Boundary terms in a cluster bound for the extended Hubbard model of poly(2,5-pyrazinylene vinylene)

An infinite chain of C6H4N2 units is modelled by one π orbital on each of the sites A, C, D, F, G, L (carbon); B, E (imine nitrogen). Each cell's bonds, with the far end's cell offset in brackets, are of five types:
  α: G–L, with t = 2.6
  β: A–B, D–E, with t = 2.4
  γ: A–F, C–D, with t = 2.4
  δ: B–C, E–F, with t = 2.4
  ζ: D–G, L–A(1), with t = 2.2
Coordination numbers are 3 for A and D, and 2 for B, C, E, F, G and L.

  H = Σ_bonds [−t T_ij + V q_i q_j] + Σ_sites [(U/2) q_i² + ε q_i],

with T_ij = Σ_σ (c†_iσ c_jσ + h.c.) and q_i = n_i − 1. Here V = 3 and U = 10; ε = 0 on A, C, D, F, G and L; ε = −1.2 on B and E. Energies are in eV. There is n = 1 electron per site, and e is the ground-state energy per site.

Take the clusters I = C0 D0 E0 G0 L0 and II = A0 B0 C0 E0 F0, with sites numbered 1 to 5 in that order. Sites are named by position, so B1 is site B of cell 1. Which equalities between the means of equivalent operators raise their lower bound on e most, once the weights of H's own terms are optimized?

Bounds are rounded outwards (lower ones down, upper ones up). Gaps and percentages come from the printed numbers.

Averaging a ground state over the lattice's symmetries keeps its energy and gives equivalent terms equal means. The equivalent sites are A ~ D, B ~ E, C ~ F and G ~ L. So if a cluster operator h has the same total coefficient, for each type of term, as one cell of H − μ Σ q_i, then 8e = ⟨h⟩, which is at least the lowest level λ of h over all sectors of particle number and Sᶻ. Each bound has its own best μ, and a cluster's means refer to a mixture of the lowest states of h with the right density. Cluster I has the bonds α 45, β 23, γ 12, ζ 24. Cluster II has the bonds β 12, γ 15, δ 23 45. Equal weights on all their symmetric copies give
  h on I = −2.6 T_45 − 2.4(T_12 + T_23) − 4.4 T_24 + 5(q_2² + q_4² + q_5²) + (10/3)(q_1² + q_3²) + 3(q_1 q_2 + q_2 q_3 + q_4 q_5) + 6 q_2 q_4 − 0.8 q_3 − μ[(2/3)(q_1 + q_3) + (q_2 + q_4 + q_5)],
  h on II = −2.4(T_12 + T_15 + T_23 + T_45) + 5 q_1² + (10/3)(q_2² + q_3² + q_4² + q_5²) + 3(q_1 q_2 + q_1 q_5 + q_2 q_3 + q_4 q_5) − 0.8(q_2 + q_4) − μ[(2/3)(q_2 + q_3 + q_4 + q_5) + q_1],
and, adding the two λ, e ≥ −2.3397 at μ ≈ 1.20. The largest sector has 100 states. Some of the means that should agree are (uncertified)
  q_2² in I 0.412, q_1² in II 0.246;
  q_3² in I 0.140, q_2² in II 0.368, q_4² in II 0.285;
  q_3 in I 0.019, q_2 in II 0.057, q_4 in II 0.064;
  q_1² in I 0.140, q_3² in II 0.285, q_5² in II 0.368;
  q_4² in I 0.372, q_5² in I 0.179;
  T_23 in I 0.896, T_12 in II 0.950;
  q_2 q_3 in I −0.097, q_1 q_2 in II −0.120;
  T_12 in I 0.896, T_15 in II 0.950;
  q_1 q_2 in I −0.097, q_1 q_5 in II −0.120;
  q_1 in I −0.019, q_3 in II −0.064, q_5 in II −0.057.
The optimized weights, at μ = −0.19, round to
  h on I = −2.6 T_45 − 2.08 T_23 − 2.08 T_12 − 4.4 T_24 + 8.82 q_2² + 0.52 q_3² + 0.51 q_1² + 8.19 q_4² + 1.81 q_5² + 3 q_4 q_5 + 3.21 q_2 q_3 + 3.2 q_1 q_2 + 6 q_2 q_4 − 0.1 q_3 + 0.5 q_2 + 0.23 q_1 + 0.31 q_4 + 0.07 q_5.
  h on II = −2.72 T_12 − 2.72 T_15 − 2.41 T_23 − 2.39 T_45 + 1.18 q_1² + 8.59 q_2² + 0.89 q_4² + 0.9 q_3² + 8.59 q_5² + 2.79 q_1 q_2 + 2.8 q_1 q_5 + 2.97 q_2 q_3 + 3.03 q_4 q_5 − 1.53 q_2 − 0.39 q_4 − 0.12 q_1 − 0.35 q_3 + 0.5 q_5.
With 0, 1, 2, … electrons the lowest levels are about 34.25, 10.24, −3.77, −6.94, −8.679, −8.678, −8.677, −6.76, −3.34, 11.38, 36.27 on I; 33.63, 16.36, 1.41, −4.31, −7.88, −8.375, −8.373, −5.57, −0.44, 13.48, 29.85 on II. The proved minima give e ≥ [−8.6788 − 8.3754]/8 ≥ −2.1318.

Upper bounds come from trial states. Uncorrelated sites, filled at random so as to minimize just the on-site terms, have energy 0. A Hartree–Fock state (local spins up to 0.32, hardly any net spin) gives e ≤ −1.5559. Matrix-product states of bond dimension 16, 40 and 100 give e ≤ −1.7984, −1.8325 and −1.8355. A gap is the distance from a lower bound to −1.8355, relative to the energy 1.8355 gained over the uncorrelated sites.

If operators O₁ and O₂ are equivalent in the lattice, a multiple of O₁ − O₂ may be added to h, and the best one forces ⟨O₁⟩ = ⟨O₂⟩. We write S_i for the spin at i, X_ij = Σ_σ (c†_iσ c_jσ + h.c.)(n_i,−σ − ½), S_ij = ½ c†_i σ c_j + h.c. (σ being the Pauli matrices) and R_kij = c†_k↑ c†_k↓ (c_i↓ c_j↑ + c_j↓ c_i↑) + h.c. For the five types of operator whose means disagree most, among simple ones on up to three orbitals, imposing just the most violated relation gives
  X_13 in I − X_34 in II, with mean 0.223: e ≥ −2.1160;
  X_31 in I − X_43 in II, with mean 0.219: e ≥ −2.1164;
  S_1·S_25 in II − S_2·S_13 in I, with mean 0.126: e ≥ −2.1141;
  S_1·S_3 in I − S_2·S_5 in II, with mean 0.102: e ≥ −2.1128;
  q_2 q_5 in II − q_1 q_3 in I, with mean 0.096: e ≥ −2.1240.
Each step below makes such trials and keeps the best, reoptimizing all coefficients. An arrow is a translation, and ~ another symmetry.
step | O₁ | O₂ | their sites | ⟨O₁⟩, ⟨O₂⟩ before | both after | lower bound | its rise as a share of the starting gap
1 | S_1·S_3 in I | S_2·S_5 in II | C0 E0 ~ B0 F0 | 0.128, 0.026 | 0.051 | −2.1128 | 6.4%
2 | S_1·S_25 in II | S_2·S_13 in I | A0 B0 F0 ~ D0 C0 E0 | −0.162, −0.277 | −0.202 | −2.0981 | 5.0%
3 | q_2 q_5 in II | q_3 q_4 in II | B0 F0 ~ C0 E0 | 0.013, −0.061 | 0.007 | −2.0907 | 2.5%
4 | X_13 in I | X_34 in II | C0 E0 → C0 E0 | 0.070, 0.003 | 0.018 | −2.0892 | 0.5%
5 | X_31 in I | X_43 in II | E0 C0 → E0 C0 | 0.060, 0.003 | 0.018 | −2.0880 | 0.4%
6 | q_1 q_3 in I | q_2 q_5 in II | C0 E0 ~ B0 F0 | 0.031, 0.006 | 0.010 | −2.0864 | 0.5%
7 | R_125 in II | R_213 in I | A0 B0 F0 ~ D0 C0 E0 | 0.249, 0.229 | 0.236 | −2.0856 | 0.3%
8 | q_1 T_25 in II | q_2 T_13 in I | A0 B0 F0 ~ D0 C0 E0 | −0.201, −0.225 | −0.213 | −2.0846 | 0.3%
9 | S_3·S_4 in II | S_1·S_3 in I | C0 E0 → C0 E0 | 0.064, 0.051 | 0.055 | −2.0832 | 0.5%
10 | T_34 in II | T_25 in II | C0 E0 ~ B0 F0 | 0.049, 0.010 | 0.027 | −2.0831 | 0.03%
11 | q_5² T_12 in II | q_1² T_23 in I | F0 A0 B0 ~ C0 D0 E0 | 0.316, 0.308 | 0.313 | −2.0830 | 0.03%

At step 2 the largest mismatch, 0.123 between X_13 in I and X_34 in II, would have gained 0.0041, against 0.0147 for the one kept.

Optimizing the weights of H's terms imposes 18 relations and gives −2.1318. Whole families, with P_ij = c†_i↑ c†_i↓ c_j↓ c_j↑ + h.c. and Y_ij = Σ_σ (c†_iσ c_jσ + h.c.)(n_i,−σ − n_j,−σ)², add to that:
family | more relations | lower bound | share of that gap closed
+ X_ij | 13 | −2.1018 | 10%
+ q_k² S_i·S_j | 9 | −2.1025 | 10%
+ S_i·S_j | 5 | −2.1037 | 9.5%
+ S_k·S_ij | 9 | −2.1103 | 7.3%
+ q_i q_j | 2 | −2.1135 | 6.2%
+ R_kij | 9 | −2.1137 | 6.1%
+ P_ij | 5 | −2.1155 | 5.5%
+ q_k² T_ij | 9 | −2.1184 | 4.5%
+ q_i² q_j² | 5 | −2.1283 | 1.2%
+ q_i q_j² | 13 | −2.1301 | 0.6%
+ q_k S_i·S_j | 9 | −2.1302 | 0.5%
+ Y_ij | 5 | −2.1304 | 0.5%
+ q_k q_i q_j | 3 | −2.1312 | 0.2%
+ q_k T_ij | 9 | −2.1314 | 0.1%
+ the families on up to two orbitals together | 50 | −2.0914 | 14%
+ the families on up to three orbitals together | 107 | −2.0818 | 17%
The first eight families' largest mismatches at the optimized weights are X_13 in I 0.173 against X_34 in II −0.050; q_2² S_1·S_3 in I 0.020 against q_1² S_2·S_5 in II −0.030; S_1·S_3 in I 0.128 against S_2·S_5 in II 0.026; S_1·S_25 in II −0.168 against S_2·S_13 in I −0.294; q_2 q_5 in II 0.010 against q_1 q_3 in I −0.086; R_125 in II 0.294 against R_213 in I 0.213; P_25 in II −0.002 against P_13 in I −0.088; q_5² T_12 in II 0.289 against q_1² T_23 in I 0.226.
The family T_ij, with two relations, gains next to nothing alone and has no row. The last row took 9 s from a warm start, and the eleven chosen relations reach 98% of its gain over their starting point.

The gap 0.2463 of the best bound splits among the terms of H by the difference of their uncertified means:
term | coefficient per site | mean in the bound | in the best trial state | part of the gap
q_i² on A and D | 1.25 | 0.366 | 0.326 | −0.050
q_i² on B and E | 1.25 | 0.319 | 0.302 | −0.021
q_i² on C and F | 1.25 | 0.316 | 0.298 | −0.023
q_i² on G and L | 1.25 | 0.329 | 0.270 | −0.074
T_ij on α bonds | −0.325 | 1.437 | 1.533 | −0.031
T_ij on β bonds | −0.6 | 1.039 | 1.108 | −0.041
T_ij on γ bonds | −0.6 | 1.038 | 1.104 | −0.040
T_ij on δ bonds | −0.6 | 1.424 | 1.194 | 0.138
q_i q_j on δ bonds | 0.75 | −0.201 | −0.153 | 0.036
T_ij on ζ bonds | −0.55 | 1.112 | 0.587 | 0.289
q_i q_j on ζ bonds | 0.75 | −0.151 | −0.064 | 0.065
Four smaller terms, not listed, make up −0.002.

Result: −2.0818 ≤ e ≤ −1.8355 eV, a gap of 13%. The lower bound comes from adding the families on up to three orbitals together, by a separate certificate that is not shown. The best mean-field energy found, −1.5559, is too high by 0.2796 to 0.5259.